Confining the equilibrium size of ¹Σg⁺ in two electrons on four charges 1/2 (line with spacings R, 2R and R)

Two electrons move in the continuum around fixed point charges: X(1), X(2), X(3) and X(4) lie on a line in that order, with spacings R, 2R and R. In atomic units Ĥ = h₁ + h₂ + 1/r₁₂ + C/R, with h = −∇²/2 − (1/2)/r_X(1) − (1/2)/r_X(2) − (1/2)/r_X(3) − (1/2)/r_X(4). Here C/R is the centres' exact repulsion, so C is 2·(1/4)/1 + (1/4)/2 + 2·(1/4)/3 + (1/4)/4 ≈ 0.854. The point group is D∞h, of whose rotations about the z axis only multiples of 45° are used to sort the states. E(R) is the lowest level in ¹Σg⁺ (totally symmetric). Where is its minimum, with the shape held fixed?

Bounds are rounded outwards (lower ones down, upper ones up), C is rounded down in the bound for small R, and each chord's constant term comes from its rounded slope. Gaps and percentages come from the printed numbers, and the gaps are rounded up.

At each size, h is replaced by certified lower bounds on its levels, and 1/r₁₂ by the smaller (Q r₁₂ Q)⁻¹ on a set Q of orbital pairs. That is Bazley's lower bound on E, and it also gives a ρ below the next level. A normalized ψ of K correlated Gaussians gives the upper bound λ, with residual r = (Ĥ − λ)ψ. For a shift c that makes Ĥ + c positive, (Ĥ − E)(Ĥ − ρ)/(Ĥ + c) ≥ 0. This weighted form of Temple's inequality puts E within the gap μ(ρ + c)/(ρ − λ) of λ, for a certified μ ≥ ⟨r|(Ĥ + c)⁻¹|r⟩, rounded up far enough to cover the rounding of λ. An uncertified scan with a small basis locates the well and guides the choice of sizes. At R = 1.8, where ρ = −0.342 and c = 1.416:

K | λ | weighted gap
8 | −0.4814 | 0.00530·1.074/0.1394 ≤ 0.0409
16 | −0.48351 | 0.00116·1.074/0.14151 ≤ 0.00881
32 | −0.48393 | 0.000214·1.074/0.14193 ≤ 0.00162
64 | −0.484009 | 2.17×10⁻⁵·1.074/0.142009 ≤ 0.000165
128 | −0.4840169 | 1.94×10⁻⁶·1.074/0.1420169 ≤ 0.0000147
256 | −0.48401757 | 1.81×10⁻⁷·1.074/0.14201757 ≤ 0.00000137

The well's lowest upper bound is U = −0.48401757, at R = 1.8. Other sizes, each with its own c, can do with fewer Gaussians where they lie well above that:

R | Bazley | ρ | K | λ | weighted gap | best lower bound L | seconds
0.7 | −0.3356 | 0.017 | 8 | −0.3162 | 0.00673·1.927/0.3332 ≤ 0.0390 | −0.3356 | 5.7
1.2 | −0.4706 | −0.219 | 32 | −0.46441 | 0.000219·1.38/0.24541 ≤ 0.00124 | −0.46565 | 7.2
1.52 | −0.4845 | −0.326 | 64 | −0.481124 | 2.36×10⁻⁵·1.163/0.155124 ≤ 0.000177 | −0.481301 | 9.7
1.67 | −0.4859 | −0.336 | 128 | −0.4835134 | 1.84×10⁻⁶·1.103/0.1475134 ≤ 0.0000138 | −0.4835272 | 25
1.74 | −0.4860 | −0.340 | 256 | −0.48393592 | 2.14×10⁻⁷·1.1/0.14393592 ≤ 0.00000164 | −0.48393756 | 59
1.768 | −0.4860 | −0.340 | 256 | −0.48400396 | 2.20×10⁻⁷·1.087/0.14400396 ≤ 0.00000167 | −0.48400563 | 72
1.778 | −0.4860 | −0.341 | 256 | −0.48401539 | 1.67×10⁻⁷·1.089/0.14301539 ≤ 0.00000128 | −0.48401667 | 74
1.8 | −0.4858 | −0.342 | 256 | −0.48401757 | 1.81×10⁻⁷·1.074/0.14201757 ≤ 0.00000137 | −0.48401894 | 72
1.805 | −0.4859 | −0.342 | 256 | −0.48401375 | 2.62×10⁻⁷·1.075/0.14201375 ≤ 0.00000199 | −0.48401574 | 68
1.818 | −0.4858 | −0.342 | 256 | −0.48399671 | 1.58×10⁻⁷·1.079/0.14199671 ≤ 0.00000121 | −0.48399792 | 69
1.855 | −0.4859 | −0.295 | 128 | −0.4838924 | 1.78×10⁻⁶·1.115/0.1888924 ≤ 0.0000106 | −0.4839030 | 22
1.95 | −0.4849 | −0.301 | 128 | −0.4832851 | 1.76×10⁻⁶·1.091/0.1822851 ≤ 0.0000106 | −0.4832957 | 21
2.2 | −0.4807 | −0.348 | 64 | −0.479801 | 1.96×10⁻⁵·0.844/0.131801 ≤ 0.000126 | −0.479927 | 9.1
3 | −0.4597 | −0.314 | 8 | −0.4568 | 0.00388·0.802/0.1428 ≤ 0.0218 | −0.4597 | 5.0
6.5 | −0.3619 | −0.316 | 8 | −0.3591 | 0.00457·0.713/0.0431 ≤ 0.0757 | −0.3619 | 4.8
14 | −0.2892 | −0.285 | 8 | −0.2847 | no bound | −0.2892 | 14

Scaling lengths by R turns R²Ĥ into a kinetic energy plus R times a fixed potential, so R²E is concave and lies above its chords. Between sizes a and b, R²(E − U) is therefore at least its own chord less |U|(R − a)(b − R). Give each size with L > U the reach w = R√((L − U)/|U|), rounded down. By Cauchy–Schwarz, E stays above U between two sizes whose reaches add up to more than the step between them:

R | L − U | w | w + next w, against the step
0.7 | 0.14841757 | 0.387 | 0.62 > 0.5
1.2 | 0.01836757 | 0.233 | 0.346 > 0.32
1.52 | 0.00271657 | 0.113 | 0.1661 > 0.15
1.67 | 0.00049037 | 0.0531 | 0.0754 > 0.07
1.74 | 0.00008001 | 0.0223 | 0.03108 > 0.028
1.768 | 0.00001194 | 0.00878 | 0.0112 > 0.01
1.778 | 0.00000090 | 0.00242 | —
1.8 | −0.00000137 | no reach | —
1.805 | 0.00000183 | 0.0035 | 0.015 > 0.013
1.818 | 0.00001965 | 0.0115 | 0.04 > 0.037
1.855 | 0.00011457 | 0.0285 | 0.1038 > 0.095
1.95 | 0.00072187 | 0.0753 | 0.2773 > 0.25
2.2 | 0.00409057 | 0.202 | 0.874 > 0.8
3 | 0.02431757 | 0.672 | 3.932 > 3.5
6.5 | 0.12211757 | 3.26 | 12.14 > 7.5
14 | 0.19481757 | 8.88 | —

For small R, uniting the centres and dropping the electrons' repulsion (1s², charge 2) gives E ≥ −4 + 0.8541/R, which is at least 0.27 up to R = 0.2. Its reach there is 0.249, and 0.636 > 0.5 joins it to R = 0.7. For large R, the lowest level of h is above −0.1908 at R = 14 and never falls on stretching (Lieb and Simon), so from there on E ≥ −0.3816 > U. Over all R, then, E is lowest between R = 1.778 and 1.805 (±0.75%). The chords there, rounded down to R²E ≥ 1.54964136 − 1.73214596R and 1.56882430 − 1.74280315R, keep E above −0.4840362 and −0.4840190, so that minimum is in [−0.4840362, −0.48401757]. The minimum is between 0.23401757 and 0.2340362 below separated centres with one 1s electron on a charge 1/2 and one 1s electron on another charge 1/2 (−1/8 − 1/8 = −0.25), a depth known to ±0.0040%. Other ways of breaking up, or of changing shape, may lie lower. Bazley's bounds alone first exceed U at R = 1.2 and 2.2, going outwards.